19 free fermions in a floor plan of twelve rectangles

· A B · ·
· C D E F
G H I · ·
J K · · ·
· L · · ·

The lettered columns are 3, 3, 2, 2 and 3 wide, and the rows, from the top, 2, 3, 2, 1 and 1 high. Spinless fermions fill the lowest 19 levels λₙ of the continuum −∇² in their union, which has hard walls. Bound each level and the total energy. Do these levels obey Pólya's conjecture?

Bounds are rounded outwards (lower ones down, upper ones up), and the levels' ratios to Pólya's bound are rounded down. Gaps and percentages come from the printed bounds.

With area 65, the Li–Yau bound on the sum is 2π×19²/65 ≥ 34.89. Cutting the region into rectangles, and freeing each side that isn't entirely wall, lowers every level. A rectangle's levels are π² times the sum of (half-waves/length)² along x and y:

piece | size | hard on | levels/π²
ABCD | 5×5 | left, top | (1/10)² + (1/10)² = 1/50; (1/10)² + (3/10)² = 1/10; (3/10)² + (1/10)² = 1/10; (3/10)² + (3/10)² = 9/50; (1/10)² + (1/2)² = 13/50; (1/2)² + (1/10)² = 13/50; (3/10)² + (1/2)² = 17/50; (1/2)² + (3/10)² = 17/50; too high: (1/10)² + (7/10)² = 1/2
EF | 5×3 | right, bottom, top | (1/10)² + (1/3)² = 109/900; (3/10)² + (1/3)² = 181/900; (1/2)² + (1/3)² = 13/36; too high: (1/10)² + (2/3)² = 409/900
GJ | 3×3 | left, bottom, top | (1/6)² + (1/3)² = 5/36; (1/2)² + (1/3)² = 13/36; too high: (1/6)² + (2/3)² = 17/36
HKL | 3×4 | bottom | 0 + (1/8)² = 1/64; (1/3)² + (1/8)² = 73/576; 0 + (3/8)² = 9/64; (1/3)² + (3/8)² = 145/576; 0 + (5/8)² = 25/64; too high: (2/3)² + (1/8)² = 265/576
I | 2×2 | right, bottom | (1/4)² + (1/4)² = 1/8; too high: (1/4)² + (3/4)² = 5/8

Hard partitions raise every level:

piece | size | levels/π²
ABCDHI | 5×7 | (1/5)² + (1/7)² = 74/1225; (1/5)² + (2/7)² = 149/1225; (2/5)² + (1/7)² = 221/1225; (1/5)² + (3/7)² = 274/1225; (2/5)² + (2/7)² = 296/1225; (2/5)² + (3/7)² = 421/1225; (1/5)² + (4/7)² = 449/1225; (3/5)² + (1/7)² = 466/1225; (3/5)² + (2/7)² = 541/1225; (2/5)² + (4/7)² = 596/1225; (3/5)² + (3/7)² = 666/1225; (1/5)² + (5/7)² = 674/1225; too high: (4/5)² + (1/7)² = 809/1225
EF | 5×3 | (1/5)² + (1/3)² = 34/225; (2/5)² + (1/3)² = 61/225; (3/5)² + (1/3)² = 106/225; (1/5)² + (2/3)² = 109/225; too high: (2/5)² + (2/3)² = 136/225
GJ | 3×3 | (1/3)² + (1/3)² = 2/9; (1/3)² + (2/3)² = 5/9; (2/3)² + (1/3)² = 5/9; too high: (2/3)² + (2/3)² = 8/9
KL | 3×2 | (1/3)² + (1/2)² = 13/36; too high: (2/3)² + (1/2)² = 25/36

Crouzeix–Raviart levels μₙ on triangles of diameter at most h give 1/λₙ ≤ 1/μₙ + (0.1893h)² (Liu). This proves λ₂₁ ≥ 5.29, which lets the Lehmann–Goerisch method turn 20 piecewise polynomial Ritz functions into lower bounds. Level by level, there are four lower bounds and two upper ones:

n | ≥ cut | ≥ enclosing 13×9 box | ≥ Liu | ≥ Lehmann | ≤ Ritz | ≤ partitioned
1 | 0.154 | 0.180 | 0.483 | 0.48796 | 0.48797 | 0.597
2 | 0.197 | 0.355 | 0.892 | 0.90128 | 0.90130 | 1.201
3 | 0.986 | 0.545 | 1.211 | 1.21971 | 1.21973 | 1.492
4 | 0.986 | 0.647 | 1.375 | 1.38473 | 1.38474 | 1.781
5 | 1.195 | 0.720 | 1.608 | 1.61980 | 1.61981 | 2.194
6 | 1.233 | 1.012 | 1.879 | 1.89514 | 1.89516 | 2.208
7 | 1.250 | 1.056 | 2.163 | 2.18039 | 2.18040 | 2.385
8 | 1.370 | 1.155 | 2.287 | 2.30881 | 2.30883 | 2.676
9 | 1.387 | 1.330 | 2.438 | 2.46361 | 2.46363 | 3.392
10 | 1.776 | 1.421 | 2.938 | 2.97306 | 2.97309 | 3.565
11 | 1.984 | 1.581 | 3.229 | 3.27020 | 3.27023 | 3.618
12 | 2.484 | 1.622 | 3.413 | 3.45841 | 3.45844 | 3.755
13 | 2.566 | 1.947 | 3.496 | 3.53854 | 3.53857 | 4.359
14 | 2.566 | 2.007 | 4.002 | 4.07507 | 4.07518 | 4.650
15 | 3.355 | 2.031 | 4.116 | 4.17436 | 4.17442 | 4.782
16 | 3.355 | 2.183 | 4.440 | 4.51135 | 4.51146 | 4.802
17 | 3.564 | 2.224 | 4.664 | 4.73499 | 4.73528 | 5.366
18 | 3.564 | 2.475 | 4.724 | 4.80413 | 4.80446 | 5.431
19 | 3.855 | 2.556 | 4.886 | 4.97066 | 4.97128 | 5.484

Below, bracketing sums the cut and partitioned columns, and the finer Liu row and the last row sum theirs. The other rows are separate runs. Rows with a polynomial degree use Lehmann–Goerisch and Ritz, on meshes that are plain or graded towards the re-entrant corners. Liu's totals are compared with the last upper bound.

method | size | total ≥ | total ≤ | gap/upper | time
bracketing | 5 and 4 pieces | 37.8 | 63.8 | 41% | –
Liu, h = 1.0 | 500 edges | 46.11 | – | 16% | 60 ms
Liu, h = 0.25 | 8336 edges | 54.24 | – | 1.3% | 1.8 s
degree 2 | 149 functions | no bound, as Ritz value 20 is 5.611 | 57.82 | – | 20 ms
degree 3 | 355 functions | 52.5 | 55.3 | 5.1% | 50 ms
degree 3, graded | 865 functions | 53.7 | 55.1 | 2.5% | 0.1 s
degree 5, graded | 3931 functions | 54.9722 | 54.9740 | 0.0033% | 0.5 s

Pólya's λₙ ≥ 4πn/65 holds for all 19: in order, the levels are at least 2.52, 2.33, 2.10, 1.79, 1.67, 1.63, 1.61, 1.49, 1.41, 1.53, 1.53, 1.49, 1.40, 1.50, 1.43, 1.45, 1.44, 1.38, 1.35 times as high. Summed, it would give 36.73, or 67% of the last upper bound.